The C5–C6 spin correlation in NHCHCHCHCHCHCHNH from energy bounds alone

C₆H₈N₂ is the planar all-trans zigzag NH–CH–CH–CH–CH–CH–CH–NH, numbered 1 to 8 in that order. Its chain bonds lie in the yz plane at ±30° to +y, with the even atoms towards +z, and all its angles are 120°, with the zigzag continued by the H on N1 and the H on N8. Its bonds, and their symmetric copies, are N1–C2 = 1.28, C2–C3 = 1.46, C3–C4 = 1.36, C4–C5 = 1.45, N–H = 1.01 and C–H = 1.09 Å. Ĥ is the Coulomb Hamiltonian of 8 π electrons (50 more are frozen) in 8 orbitals: π₁² π₂² π₃² π₄² of Hartree–Fock (RHF) in cc-pVDZ, and the 4 virtual π combinations closest to the STO-3G space. Its rounded integrals define a finite-basis problem, not the continuum one. Energies are in mEh, with totals counted from E(RHF) = −340.719 Eh. The Fock levels are π₁ −499 (15% each on C4 and C5), π₂ −472 (21% each on C2 and C7), π₃ −409 (19% each on N1 and N8), π₄ −308 (24% each on C3 and C6), π₅ 133 (18% each on C3 and C6), π₆ 245 (19% each on C2 and C7), π₇ 345 (21% each on C2 and C7) and π₈ 408 (21% each on C4 and C5). Percentages are uncertified weights of orbitals on atoms and, below, of vectors in excitations i → a of the RHF determinant (only the largest are listed).

ψ is the lowest of 900 ¹Ag states (in C₂h), and A is the C5–C6 spin correlation, the scalar product of the π spins on the two atoms, averaged over its C₂h images. Operators are projected on these states. Atomic orbitals are the valence STO-3G functions, projected on the active orbitals and Löwdin-orthogonalized. Enclose ⟨A⟩ in ψ from the concavity of the lowest energy of Ĥ + λA, using a sharp floor under the second level and these trial states, found anew at each λ in fixed orbitals: configuration interaction truncated by excitation rank. Bounds are rounded outwards. Widths are taken from the printed bounds; other table entries, intermediate steps and diagnostics use unrounded values.

As exceptions, the worked example's bounds on ⟨A⟩, its δ, each λ* and ratios quoted in the text come from the printed numbers. The Ritz bound U is rounded up, and Temple's L down.

The RHF value is −0.299. A's spectrum lies between A₋ = −0.75 and A₊ = 0.25. With ψ as a trial state, the lowest ¹Ag level of Ĥ + λ(A + 0.3) obeys E₀(λ) ≤ E₀(0) + λ(⟨A⟩ + 0.3). So ⟨A⟩ is enclosed by a Ritz bound U ≥ E₀(0) and Temple's L = E − σ²/(β − E) ≤ E₀(±λ), where E and σ are a trial state's mean energy and spread. β is the second level (at λ = 0, 25% π₄² → π₅²) rounded down, and is proved by an untimed Cholesky factorization after lifting the lowest state. λ is in mEh.

CISDT (289 functions) has U = −99.5. At λ = 500, L = −176.37 − 183.44²/(223 + 176.37) ≈ −260.7, so ⟨A⟩ ≥ −0.3 + (−260.7 + 99.5)/500 ≈ −0.63. At λ = −200, L = −85.49 − 94.790²/(99 + 85.49) ≈ −134.2, so ⟨A⟩ ≤ −0.3 + (−99.5 + 134.2)/200 ≈ −0.12.
λ | E | σ | β | L | ⟨A⟩
−1000 | −260.6 | 181 | −113 | −483.3 | ≤ 0.09
−500 | −97.4 | 104 | −2 | −211.8 | ≤ −0.07
−200 | −85.5 | 94.8 | 99 | −134.2 | ≤ −0.12
−100 | −90.9 | 103 | 134 | −138.3 | ≤ 0.09
−50 | −94.8 | 108 | 150 | −142.9 | ≤ 0.57
0 | −99.5 | 114 | 165 | −148.7 | –
100 | −110.8 | 126 | 191 | −163.7 | ≥ −0.95
200 | −124.4 | 140 | 212 | −182.4 | ≥ −0.72
500 | −176.4 | 183 | 223 | −260.7 | ≥ −0.63
1000 | −289.1 | 264 | 103 | −466.4 | ≥ −0.67
2000 | −566.6 | 437 | −237 | −1145.3 | ≥ −0.83

Summed over excited states, the uncertified curvature −E₀″(0) is χ = 2×0.115²/274 (25% π₄² → π₅²) + 2×0.0743²/391 (9.4% π₃² → π₅²) + 2×0.0996²/481 (30% π₃ → π₅) + 2×0.0893²/749 (21% π₃ π₄ → π₅ π₆) + … ≈ 0.000315. If the uncertainty δ = U − L(0) = 49.2 and χ stayed constant, ±λ would give a width of 2δ/λ + χλ, which is least, 0.35, at λ* = √(98.4/0.000315) ≈ 560. At the two best λ, though, E − L is 84 and 49. Of the actual 0.51, rounding aside, about 67% comes from the errors of L, 20% from curvature and the rest from the error of U. Upper bounds E cannot replace L: doing so at λ = ±100 would claim [−0.4129, −0.3860], and miss the true −0.4187.

For each trial space, trying round λ in a range set by λ*, the excitation gap and A's spread, and with the width in units of 0.120, the distance from RHF's −0.299 to the uncertified true −0.419:
trial | dimension | ms each | δ | λ* | best λ tried | lower | upper | width
RHF | 1 | <0.1 | 480 | 1700 | 500, −200 | A₋ | A₊ | 8.3
CISD | 81 | 0.4 | 51 | 570 | 500, −200 | −0.63 | −0.11 | 4.3
CISDT | 289 | 2 | 49 | 560 | 500, −200 | −0.63 | −0.12 | 4.2
CISDTQ | 611 | 15 | 2.9 | 140 | 200, −100 | −0.468 | −0.376 | 0.77
CISDTQ5 | 819 | 39 | 2.5 | 130 | ±100 | −0.464 | −0.380 | 0.70
CISDTQ56 | 891 | 53 | 0.044 | 17 | ±20 | −0.425 | −0.413 | 0.10

From CISDT to CISDTQ56, δ shrinks 1100-fold and the width 42-fold. The RHF value, −0.2989, is first excluded by CISDTQ, and CISDTQ56 proves that correlation in this space lowers ⟨A⟩ by 0.114 to 0.127. ⟨A⟩ is negative, as CISD is the first to prove. Since separable states of two orbitals cannot go below −1/4, these two are entangled.

Varying N1–C2, with new orbitals but λ kept near its best value above, CISDTQ56 gives:
N1–C2 | RHF value | β − U | δ | λ | lower | upper
1.10 Å | −0.31 | 310 | 0.018 | ±10 | −0.4346 | −0.4280
1.28 Å | −0.3 | 274 | 0.044 | ±20 | −0.425 | −0.413
1.40 Å | −0.29 | 228 | 0.085 | ±20 | −0.417 | −0.400
1.50 Å | −0.28 | 187 | 0.15 | ±20 | −0.410 | −0.387